Exactly solvable pieces for the SU(3) Heisenberg model on the plaquette square lattice, J = (1, 1/2)

SU(3) spins, each with three colours, sit on the infinite plaquette square lattice. Its 2D cell has four sites (A1 to A4), and A2(0,−1) is A2 shifted by (0,−1) cells. Each cell's eight bonds form two symmetry classes:
class 1, J₁ = 1: A1–A2, A1–A4, A2–A3, A3–A4 (making squares)
class 2, J₂ = 1/2: A1–A2(0,−1), A1–A4(−1,0), A2–A3(−1,0), A3–A4(0,1) (making squares)
H = Σ J Pᵢⱼ counts each bond once, and Pᵢⱼ swaps two sites' colours. Bound the ground-state energy per site, e.

Let pₖ be the mean of ⟨P⟩ over class k. The classes have 1 and 1 bonds per site, so e = p₁ + (1/2)p₂. An operator inequality on a small piece, averaged over its symmetry copies, constrains p₁ and p₂ in any state. Minimizing e under such constraints gives a lower bound. A piece's sites are numbered as listed. The sum C of all swaps within a set equals Σ (column − row) over the boxes of its Young diagram, which has at most three rows, and subsets' diagrams combine by the Littlewood–Richardson rule. Diagrams are given by row lengths, in the order of the C terms.

Single bonds allow −1 ≤ p₁, p₂ ≤ 1, so e ≥ −3/2, with the optimum p = (−1, −1).

Stars.
(a) On the three-arm star {A1, A2, A4, A2(0,−1)}, P₁₂+P₁₃+P₁₄ = C(1…4) − C(2…4) has minimum −2, at [2,1,1] [2,1] (C = −2, 0), and next −1, at [3,1] [3] (C = 2, 3). Its bonds 1–2, 1–3 (class 1) and 1–4 (class 2) give 2p₁ + p₂ ≥ −2, which the last optimum's −3 violates.
By (a), e = (1/2)(2p₁ + p₂) ≥ −1, now at p = (−1, 0).

Complete multipartite pieces.
(b) On the square {A1, A3, A2, A4} (opposite corners first), P₁₃+P₁₄+P₂₃+P₂₄ = C(1…4) − C(3,4) − C(1,2) has minimum −2, at [2,1,1] [2] [1,1] (C = −2, 1, −1) and [2,2] [2] [2] (C = 0, 1, 1), up to swapping like groups of sites, and next 0, for example at [2,1,1] [1,1] [1,1] (C = −2, −1, −1). Its four bonds of class 1 give 4p₁ ≥ −2, which the last optimum's −4 violates.
The new optimum also rests on a piece of an earlier kind.
(c) On the four-arm star {A1, A2, A4, A2(0,−1), A4(−1,0)}, P₁₂+P₁₃+P₁₄+P₁₅ = C(1…5) − C(2…5) has minimum −2, at [2,2,1] [2,2] (C = −2, 0) and [3,1,1] [3,1] (C = 0, 2), and next −1, at [4,1] [4] (C = 5, 6). Its bonds 1–2, 1–3 (class 1) and 1–4, 1–5 (class 2) give 2p₁ + 2p₂ ≥ −2, which the last optimum's −2 just meets.
By (c) and (b), e = (1/4)(2p₁ + 2p₂) + (1/8)(4p₁) ≥ −1/2 − 1/4 = −3/4, now at p = (−1/2, −1/2).

Trial states give upper bounds.
A group of n sites, antisymmetrized in n colours, has P = −1 inside. Between groups of n and m sites with s colours in common, ⟨P⟩ = s/(nm).
Colour {A1, A4} with 1,2, {A2, A3} with 2,3, {A1(0,1), A4(0,1)} with 1,3, {A2(0,1), A3(0,1)} with 1,2, {A1(0,2), A4(0,2)} with 2,3 and {A2(0,2), A3(0,2)} with 1,3, and repeat by (1,1) and (1,−2). Then p₁ = (6 × (−1) + 6 × 1/4)/12 = −3/8 and p₂ = 1/4, so e ≤ −1/4 = −0.25.
Colour {A1, A2(0,−1)} with 1,2, {A2, A3, A4} with 1,2,3 and {A1(0,1), A3(0,1), A4(0,1)} with 1,2,3, and repeat by (1,1) and (1,−1). Then p₁ = (4 × (−1) + 4 × 1/3)/8 = −1/3 and p₂ = (−1 + 7 × 1/3)/8 = 1/6, so e ≤ −1/4 = −0.25.
Random colours have e = 1/2, and the first state gains 3/4 on that.

Each row keeps the pieces above it, except in the last column. Gaps run from the exact fractions above to the −1/4 of the first state, relative to that gain.
pieces added | inequalities kept for these pieces (the strongest for each left side) | e ≥ | gap | e ≥ from these and single bonds
single bonds | 4 | −1.5000 | 167% | −1.5000
stars | 5 | −1.0000 | 100% | −1.0000
complete multipartite pieces | 3 | −0.7500 | 67% | −0.7500
The last column also rests on:
  2p₁ + 2p₂ ≥ −2, from equal weights on the square {A1, A3(−1,0), A2, A4(−1,0)} (opposite corners first)
  for complete multipartite pieces, e = (1/8)(4p₁) + (1/4)(2p₁ + 2p₂) ≥ −1/4 − 1/2 = −3/4
Of the inequalities kept in all rows together, four aren't printed above, as no bound in the table needs them.

So −0.7500 ≤ e ≤ −0.2500. The first state leaves slack 7/4 in (c) and 1/2 in (b). Multiplied by 1/4 and 1/8, that is 87.5% and 12.5% of the gap of 1/2. With e ≤ −1/4, single bonds and the lettered inequalities force −0.500 ≤ p₁ ≤ 0.250; p₂ ≤ 0.500.

With unweighted pieces alone, the bound depends on the number of colours as follows:
colours | inequalities that decide | e ≥
2 | 2p₁ + p₂ ≥ −1 (three-arm star) | −1/2
3 | 2p₁ + 2p₂ ≥ −2 (four-arm star); 4p₁ ≥ −2 (square) | −3/4
4 | p₁ ≥ −1 (bond); 2p₁ + 2p₂ ≥ −3 (four-arm star) | −5/4
5, 6 or 8 | p₁ ≥ −1 (bond); p₂ ≥ −1 (bond) | −3/2